Quantum bond vibrations in a C₂₁H₁₃⁺ skeleton with five six-membered rings

In a Su–Schrieffer–Heeger model without Coulomb terms, 20 π electrons in all, each of spin ½, move on 21 carbon atoms, bonded along 1–2–3–4–5–6–7–8–9–10–1, 3–8, 5–17–16–15–14–6, 7–11–12–13–14, 11–21–20–19–18–12. The one-electron matrix h has −t on each of the 25 bonds, and each t is the coordinate of its own untruncated oscillator, with the potential (t − 1)²/κ and the quantum ω. In units of an unstrained bond's hopping, κ = 0.8 and ω = 0.2. Enclose the ground energy E, counted from the free oscillators' zero-point energy.

Bounds are rounded outwards (lower ones down, upper ones up), and both terms of a bond's energy are rounded so as to lower it. The tables' gaps come from the printed numbers.

At t = 1, det(x + h) = x(x − 1)³(x + 1)³(x⁴ − 7x² + 11)(x¹⁰ − 15x⁸ + 78x⁶ − 171x⁴ + 149x² − 32). The occupied Hückel levels are −2.576, −2.149, −2.026, −1.543, −1.525, −1.275, −1.000, −1.000, −1.000, −0.558, which before rounding give −29.303. A Lewis structure that doubles 1–10, 3–4, 5–17, 6–7, 8–9, 11–21, 12–18, 13–14, 15–16, 19–20, at t = 1.8, gives E ≤ −10·2.8 = −28.

At any geometry the electrons' energy is at least −tr|X| − μ, with X = h − μ, and tr|X| ≤ tr(A + XA⁻¹X)/2 for every matrix A > 0. That is quadratic in the t's, so H lies above a set of softened harmonic oscillators. For μ = 0 and a diagonal A, each atom adds −A/2. A bond gains −ct², with c the mean of 1/A on its two atoms, and its ground energy is −c/(1 − κc) + (ω/2)(√(1 − κc) − 1).
A = 2.4, as in McClelland's bound, gives E ≥ −21·1.2 − 25(0.625 + 0.0184) = −41.285. Better, take A = 2.2 on the 13 atoms with two bonds and 2.6 on the eight atoms with three bonds:
eight bonds of type 2–2: c = 5/11, 1 − κc = 7/11, energy −0.7143 − 0.0203
ten bonds of type 2–3: c = 60/143, 1 − κc = 95/143, energy −0.6316 − 0.0185
seven bonds of type 3–3: c = 5/13, 1 − κc = 9/13, energy −0.5556 − 0.0168
So E ≥ −(13·2.2 + 8·2.6)/2 − 8·0.7346 − 10·0.6501 − 7·0.5724 = −41.0846.

From above, relaxing the bonds to t = 1 + κp, with p the bond order, moves the levels to −3.71, −3.17, −2.98, −2.29, −2.27, −1.91, −1.54, −1.45, −1.43, −0.90, at an elastic cost of 7.004. From the unrounded levels, that determinant gives E ≤ −36.291, and mixing in states with one phonon and one electron–hole pair gives E ≤ −36.464 (50 ms). The unrounded levels' HOMO–LUMO gap goes from 0.558 to 0.899. The tables give upper minus lower bound relative to the upper bound's gain over Hückel, here 7.161. The choice A = |X|, with μ at the Fermi level, makes the inequality exact at one geometry. At the relaxed one its diagonal is 2.04, 1.95, 2.33, 1.82, 2.33, 2.24, 2.21, 2.26, 1.98, 2.01, 2.26, 2.33, 1.82, 2.33, 1.89, 2.06, 1.89, 1.95, 2.04, 2.01, 1.98. The first two rows are worked above, and each later bound is a separate certificate with a full matrix A.
A | E ≥ | gap
a number | −41.285 | 67%
by number of bonds | −41.0846 | 65%
|X| with every t ≈ 1.47 | −37.270 | 11%
|X| at the relaxed geometry | −37.119 | 9.1%
optimized (40 ms) | −37.061 | 8.3%

At the relaxed geometry the comparison potential touches the true one and is convex, so for classical nuclei that geometry is the global minimum (to 10⁻⁶ in energy). The optimized A leaves frequencies of 0.55 to 0.83 times ω. Against the determinant it loses 0.770, 5.2% of that in the potential's minimum and 94.8% in zero-point energy, while the phonon admixture gains 0.173. Uncertified:
bonds | Hückel p | relaxed t | mean t in the lower bound
1–2, 18–19 | 0.72 | 1.60 | 1.58
1–10, 19–20 | 0.61 | 1.46 | 1.46
2–3, 12–18 | 0.55 | 1.42 | 1.42
3–4, 12–13 | 0.58 | 1.46 | 1.46
3–8, 11–12 | 0.51 | 1.42 | 1.41
4–5, 13–14 | 0.59 | 1.48 | 1.47
5–6, 6–14 | 0.49 | 1.39 | 1.38
5–17, 14–15 | 0.55 | 1.43 | 1.43
6–7 | 0.59 | 1.49 | 1.46
7–8, 7–11 | 0.49 | 1.38 | 1.38
8–9, 11–21 | 0.59 | 1.46 | 1.45
9–10, 20–21 | 0.70 | 1.58 | 1.56
15–16, 16–17 | 0.67 | 1.54 | 1.53

one change | range of relaxed t | E ≥, relaxed A | E ≥, optimized A | E ≤ | gap
ω = 0.03 | as above | −36.416 | −36.414 | −36.320 | 1.3%
ω = 0.3 | as above | −37.532 | −37.419 | −36.538 | 12%
ω = 0.5 | as above | −38.358 | −38.100 | −36.667 | 19%
ω = 1 | as above | −40.424 | −39.672 | −36.924 | 36%
κ = 0.1 | 1.05 to 1.07 | −30.298 | −30.296 | −30.205 | 10%
κ = 0.2 | 1.10 to 1.15 | −31.285 | −31.280 | −31.104 | 9.8%
κ = 0.3 | 1.14 to 1.22 | −32.267 | −32.256 | −32.002 | 9.4%
κ = 1.2 | 1.57 to 1.92 | −40.999 | −40.856 | −40.021 | 7.8%
κ = 1.5 | 1.71 to 2.18 | unstable | −43.690 | −42.686 | 7.5%